The Hartree–Fock weight in HBPH, from energy moments

HBPH is linear, in the order H–B–P–H′ along z. It has B–H = 1.18 Å, B–P = 1.64 Å and P–H′ = 1.39 Å. Ĥ is the Coulomb Hamiltonian of 8 electrons (14 more are frozen) in 9 orbitals: 6σ² 7σ² 2π⁴ of Hartree–Fock (RHF) in cc-pVDZ, and the 5 virtual combinations closest to the STO-3G space. Its rounded integrals define a finite-basis problem, not the continuum one. Energies are in mEh, with totals counted from E(RHF) = −366.473 Eh. The Fock levels are 6σ −660 (31% on B), 7σ −572 (38% on B), 2π −337 (70% on P), 8σ 219, 3π 239 (70% on B), 9σ 572 (40% on B) and 10σ 963 (42% on B). Percentages are uncertified weights of orbitals on atoms and, below, of vectors in excitations i → a of the RHF determinant (only the largest are listed).

ψ is the lowest of 1436 ¹A₁ states (in C₂v), with energy E₀. Bound w = |⟨Φ|ψ⟩|², for the RHF determinant Φ, from its Lanczos coefficients a_k (diagonal) and b_k, which encode its energy moments, and a sharp floor under the second level. Bounds are rounded outwards. Widths are taken from the printed bounds; other table entries, intermediate steps and diagnostics use unrounded values.

As exceptions, (V/D)², the share of the variance and the share of the slack come from the printed numbers.

The second ¹A₁ level (92% 2π → 3π), rounded down, is β = 195. A verified Cholesky factorization of Ĥ − β plus a rank-one term proves that only ψ lies below it (this step needs the whole matrix, and is not timed below). So w is Φ's whole weight below 195. These are the heaviest excitations in ψ, each with the norm V and mean energy D of its part of ĤΦ, and the first-order weight (V/D)² (all uncertified):
excitation | coupling V | energy D | (V/D)² | weight in ψ
2π² → 3π² | 179 | 954 | 0.035 | 0.034
7σ 2π → 8σ 3π | 80 | 1013 | 0.0062 | 0.0044
2π → 3π | 0 | – | 0 | 0.0030
6σ 7σ → 8σ 9σ | 72 | 1575 | 0.0021 | 0.0028
6σ 2π → 3π 9σ | 73 | 1437 | 0.0026 | 0.0026

Their V² make up 47% of the variance, b₁² = 321.59². With a₁ = 0, Cantelli's inequality gives w ≥ 195²/(195² + 321.59²) ≈ 0.268. Next, a₂ = 1522.63, so the Ritz values are 761.315 ∓ √(761.315² + 321.59²) = −65.14 and 1587.77. As E₀ is below the first, averaging (Ĥ − 1587.77)² in Φ gives w ≤ (321.59² + 1587.77²)/1652.91² ≈ 0.961 (Gauss). For the other side, the pivots of the Lanczos matrix minus β start from d₁ = −195, with d₂ = 1522.63 − 195 + 321.59²/195 = 1858.0. Closing the chain with a* = β + b₂²/d₂ = 195 + 757.16²/1858.0 = 503.6 makes β an eigenvalue, with the levels −135.8, 195 and 1967 (Gauss–Radau) and the lowest eigenvector (1, −0.4222, 0.5000). No spectrum with these moments has less weight below β (Chebyshev–Markov–Stieltjes), so w ≥ 1/(1 + 0.4222² + 0.5000²) ≈ 0.700.

Repeating this for 10 steps (18 ms to find a_k and b_k), the lowest levels also enclose E₀ (Lehmann, Ritz). The last column uses the uncertified w = 0.92923:
k | a_k | b_k | d_k | a* | E₀ ≥ | E₀ ≤ | w ≥ | w ≤ | width/(1 − w)
1 | 0 | 322 | −195 | −335 | −530.4 | 0 | 0.268 | 1 | 10
2 | 1523 | 757 | 1858 | 504 | −135.8 | −65.1 | 0.700 | 0.961 | 3.7
3 | 2546 | 1336 | 2043 | 1069 | −94.2 | −75.0 | 0.848 | 0.945 | 1.4
4 | 3382 | 1657 | 2313 | 1382 | −84.3 | −77.8 | 0.898 | 0.937 | 0.55
5 | 3883 | 1861 | 2501 | 1579 | −81.3 | −78.8 | 0.916 | 0.934 | 0.25
6 | 4031 | 1933 | 2452 | 1719 | −80.18 | −79.22 | 0.9240 | 0.9317 | 0.11
7 | 3847 | 1864 | 2128 | 1828 | −79.83 | −79.41 | 0.9268 | 0.9307 | 0.055
8 | 3667 | 1733 | 1840 | 1827 | −79.71 | −79.51 | 0.9280 | 0.9300 | 0.028
9 | 3771 | 1667 | 1944 | 1624 | −79.644 | −79.565 | 0.92860 | 0.92951 | 0.013
10 | 3840 | 1745 | 2216 | 1569 | −79.616 | −79.582 | 0.92892 | 0.92934 | 0.0059

At k = 3, 84% of the slack is in the lower bound, whose spectrum puts 0.11 at 195. The true second level has no weight, and the heaviest excited levels have 0.0088 at 333 (61% 2π → 3π), 0.010 at 703 (29% 6σ 2π → 8σ 3π) and 0.0054 at 1005 (19% 6σ 2π → 8σ 3π), uncertified. Lowering β to 58 or −25 would leave w ≥ 0.667 or 0.236. Knowing E₀ = −79.59 would give Eckart's w ≥ 195/274.59 ≈ 0.710, and Gordon's w ≤ 1/(1 + (79.59/321.59)²) ≈ 0.943, and then [0.894, 0.934] at k = 2, [0.919, 0.932] at k = 3 and [0.9258, 0.9302] at k = 4.

Varying B–P, with new orbitals each time:
B–P | b₁ | a₂ | b₂ | β | w ≥ (Cantelli) | w at k = 2 | w later | heaviest excitation
1.40 Å | 321 | 1626 | 766 | 286 | 0.441 | [0.806, 0.965] | [0.9423, 0.9450] at k = 6 | 2.7% 2π² → 3π²
1.64 Å | 322 | 1523 | 757 | 195 | 0.268 | [0.700, 0.961] | [0.9268, 0.9307] at k = 7 | 3.4% 2π² → 3π²
1.90 Å | 326 | 1416 | 765 | 110 | 0.102 | [0.504, 0.955] | [0.9008, 0.9043] at k = 9 | 4.4% 2π² → 3π²
2.20 Å | 333 | 1303 | 796 | 30 | 0.008 | [0.216, 0.946] | [0.8522, 0.8566] at k = 11 | 5.6% 2π² → 3π²
2.60 Å | 343 | 1192 | 860 | −80 | none | [0, 0.934] | [0.7583, 0.7627] at k = 16 | 7.2% 2π² → 3π²

So w falls at each step from 1.40 Å to 2.60 Å.